Temple's bound for H₆⁵⁺ as a piece of the simple cubic lattice

Nuclei 1–6, each of charge 1, are fixed at (0,0,0), (0,1,0), (0,2,0), (0,2,1), (1,2,1) and (2,2,1), in units of 1.2. An electron in ℝ³, at distances r₁, …, r₆ from them, has H = −½Δ − 1/r₁ − … − 1/r₆ in atomic units. We enclose its ground energy E from a trial function's mean ⟨H⟩ and variance σ².

Bounds are rounded outwards (lower ones down, upper ones up), and gaps come from the printed numbers. Each basis's ⟨H⟩ and Eckart's numerator are rounded up, and ρ and Eckart's denominator down.

The point group C₂ makes the sites within {1,6}, {2,5} and {3,4} equivalent. The distances, which the sums use unrounded, are
site | to 1 | to 2 | to 3 | to 4 | to 5 | to 6 | others' charge/distance, summed | ⟨H⟩ in its 1s orbital
1 | 0 | 1.2 | 2.4 | 2.68 | 2.94 | 3.6 | 2.24 | −2.55
2 | 1.2 | 0 | 1.2 | 1.70 | 2.08 | 2.94 | 3.08 | −3.16
3 | 2.4 | 1.2 | 0 | 1.2 | 1.70 | 2.68 | 3.05 | −3.14

The ground state has no node, so the group leaves it unchanged, and all trial functions below are invariant too. If ρ is at most the next level of that symmetry, then ⟨(H−E)(H−ρ)⟩ ≥ 0, so E ≥ ⟨H⟩ − σ²/(ρ − ⟨H⟩) once ⟨H⟩ < ρ. Birman–Schwinger with N Sturmian shells on each of the 6 sites and a bounded tail certifies these floors under the first three such levels:
N | lowest | second | third | time
2 | −4.39 | −3.81 | −3.31 | 30 ms
4 | −3.87 | −2.84 | −2.16 | 50 ms
6 | −3.83 | −2.74 | −2.07 | 0.1 s
8 | −3.82 | −2.73 | −2.06 | 0.6 s
10 | −3.813 | −2.720 | −2.049 | 2.2 s
So take ρ = −2.72.

As a first trial function u, add up
−e^(−0.2rᵢ²) + 2e^(−6rᵢ²) for i = 1,6;
2e^(−0.2rᵢ²) + 10e^(−rᵢ²) + 4e^(−6rᵢ²) for i = 2,5;
−e^(−0.2rᵢ²) + 10e^(−rᵢ²) + 6e^(−6rᵢ²) for i = 3,4.
With T = −½Δ and V = T − H, normalized u has ⟨T⟩ = 1.09, ⟨V⟩ = 4.84, ‖Tu‖² = 3.134, 2⟨Tu,Vu⟩ = 14.077 and ⟨V²⟩ = 25.773. So ⟨H⟩ is in [−3.75, −3.74] and σ² = ‖Hu‖² − ⟨H⟩² ≈ 3.134 − 14.077 + 25.773 − 14.007, from unrounded integrals, is at most 0.823, which gives E ≥ −3.75 − 0.823/1.02 ≥ −4.56.

Now give each site Gaussians with exponents 0.05×2.5ʲ, j = 0–31 for s, 1–10 for p, 1–6 for d and 2–4 for f, and keep their combinations of that symmetry; the interval integrals take 23 s. Temple uses the Ritz vector, and Lehmann's bound is Temple's maximized over the basis, which grows in j or in angular momentum, whichever gives the smaller σ². The split is the percentage of σ² within 0.08 of a site, from 0.08 to 0.8, and beyond 0.8 (uncertified).
basis | size | ⟨H⟩ | σ² ≤ | split | Temple | Lehmann | its gap/(−E)
s, j≤3 | 12 | −3.711 | 1.06 | 34/52/14 | −4.79 | −4.67 | 25%
s, j≤6 | 21 | −3.765 | 0.551 | 65/25/10 | −4.30 | −4.24 | 12%
s, j≤10 | 33 | −3.767 | 0.219 | 34/41/25 | −3.98 | −3.96 | 5.1%
sp, j≤10 | 123 | −3.8086 | 0.0829 | 88/7/5 | −3.885 | −3.881 | 1.9%
sp, j≤15 | 138 | −3.8086 | 0.0173 | 47/32/21 | −3.825 | −3.823 | 0.38%
spd, j≤15 | 228 | −3.80964 | 0.00801 | 96/2/2 | −3.8170 | −3.8168 | 0.19%
spd, j≤20 | 243 | −3.809649 | 0.00108 | 72/14/14 | −3.81065 | −3.81059 | 0.025%
spd, j≤25 | 258 | −3.809649 | 0.000388 | 23/38/39 | −3.81001 | −3.80995 | 0.0079%
spdf, j≤25 | 321 | −3.809667 | 0.000123 | 67/23/10 | −3.80978 | −3.80978 | 0.0030%
spdf, j≤31 | 339 | −3.8096679 | 4.74×10⁻⁵ | 16/59/25 | −3.809712 | −3.809707 | 0.0010%
In the last row Temple's bound is 4.74×10⁻⁵/1.09 ≈ 4.3×10⁻⁵ under ⟨H⟩, and beats the Sturmian floor −3.813.

Raising the top exponent from 46566 to 4.5×10⁶ divides σ² by 7.4 and lifts Temple's bound by 0.0064, while the unrounded ⟨H⟩ moves by 6×10⁻⁹. A missing cusp costs variance in proportion to (charge × ψ)² at the site. The best ψ has |ψ| = 0.12 at {1,6}, |ψ| = 0.43 at {2,5} and |ψ| = 0.51 at {3,4}, which, counting every site, predicts shares of 3%, 40% and 57%; within 0.08 of the sites, the row spd, j≤15 has 3%, 41% and 56%.

Leaving out some of the 339 functions moves the two unrounded bounds as follows:
left out | ⟨H⟩ rises by | Lehmann falls by
j>10 | 5.8×10⁻⁶ | 0.065
exponents up to 0.125 | 2.7×10⁻⁷ | 1.5×10⁻⁶
p | 0.00056 | 0.0087
d | 0.00057 | 0.0040
f | 1.8×10⁻⁵ | 0.00017
those on {1,6} | 0.00095 | 0.00081
those on {2,5} | 0.014 | 0.036
those on {3,4} | 0.018 | 0.018

With ρ = −2.84 from N = 4, Temple's last gap would be 4.9×10⁻⁵ in place of 4.3×10⁻⁵. Ignoring symmetry, ρ couldn't exceed the first excited level, about −3.060 (uncertified), which would widen the gap at least 1.4-fold. Lehmann's method with two levels under ρ = −2.05 gives E ≥ −3.809692. Its floor for the second level of this symmetry, with the second Ritz value, puts that level in [−2.714116, −2.714038], which is [1.09555, 1.09566] above E. By Eckart's inequality, at most (⟨H⟩ − E)/(ρ − E) ≤ 2.5×10⁻⁵/1.08 ≤ 2.4×10⁻⁵ of the last Ritz vector's squared norm lies outside the true state. Altogether −3.809692 ≤ E ≤ −3.8096679.